Two strictly correlated electrons in a triple dot

In the continuous plane, the density ρ is a sum of normalized Gaussians ∝ exp(−a|r − R|²) with centres R on the z axis: weight 0.75 with a = 1 at z = 0, weight 1 with a = 1 at z = 2.5 and weight 0.25 with a = 4 at z = 6.5. At distance d the two electrons repel with 1/d. V is the least mean repulsion of any plan, a joint distribution of their positions with density ρ.

Bounds on V are rounded outwards (lower ones down, upper ones up). Percentages come from the printed numbers.

Let s be the distance from the z axis. Each electron has ⟨z⟩ = 2.062, a variance of 4.61 in z, and ⟨s²⟩ = 0.453. The mean d² is at most 4(4.61 + 0.453), which would need a fixed centre of mass. As 1/d is falling and convex in d², V ≥ 0.222, which misses by 22% of V (in percentages, the best upper bound below stands for V). Independent electrons would repel by 0.744 (uncertified).

Putting them on opposite sides of the axis keeps ρ and maximizes d² = (z − z′)² + (s + s′)², which leaves a transport problem in the half-plane of (z, s). On a mesh, a plan that pairs cells gives an upper bound. A bilinear Kantorovich potential with u(r) + u(r′) ≤ 1/d everywhere gives V ≥ ∫ρu. Both allow for the curvature of 1/d, at most 2/d³, inside the cells, and for the density beyond the mesh.
cells | V ≥ | V ≤ | gap/V | time
18×6 | 0.2592 | 0.2882 | 10% | 0.2 s
30×10 | 0.2805 | 0.2860 | 1.9% | 0.3 s
48×16 | 0.28363 | 0.28524 | 0.57% | 3 s
72×24 | 0.28435 | 0.28499 | 0.22% | 34 s
108×36 | 0.284606 | 0.284879 | 0.096% | 430 s

Moving the dots, with their shapes fixed (72×24 cells):
centres | V ≥ | V ≤
0, 0.625, 1.625 | 0.5186 | 0.5206
0, 1.25, 3.25 | 0.4158 | 0.4171
0, 3.75, 9.75 | 0.2098 | 0.2103

The rest is uncertified, from the finest mesh. For an electron at a given z, the table has the density per unit length, the mean number to its left, its partner's mean position and distance, u on and off the axis, and half the Hartree potential on the axis, which an independent partner would give. Only the potentials' slopes are comparable.
z | per length | number to the left | partner's z | distance | u, s = 0 | u, s = 0.5 | ½v_H
−1 | 0.16 | 0.06 | 2.3 | 3.4 | 0.048 | 0.043 | 0.59
0 | 0.42 | 0.38 | 2.9 | 3.1 | 0.143 | 0.135 | 0.89
1 | 0.22 | 0.71 | 4.7 | 4.2 | 0.223 | 0.221 | 0.84
2 | 0.45 | 0.99 | 4.6 | 4.3 | 0.263 | 0.261 | 1.02
3 | 0.44 | 1.51 | 0.2 | 3.1 | 0.189 | 0.181 | 0.95
4 | 0.06 | 1.73 | 0.7 | 3.4 | 0.093 | 0.088 | 0.53
5 | 0.001 | 1.75 | 0.8 | 4.3 | 0.021 | 0.019 | 0.37
6 | 0.10 | 1.77 | 1.0 | 5.1 | −0.023 | −0.025 | 0.49

The plan has a correlation coefficient of −0.33 along the axis and −0.89 across it. Its mean d² is 13.98, against the limit of 20.3, and d has mean 3.654 and spread 0.79. With 0.76 electrons below z = 1.25, both lie on one side of it with probability 0.24; the least possible is 0.24, and independence gives 0.53.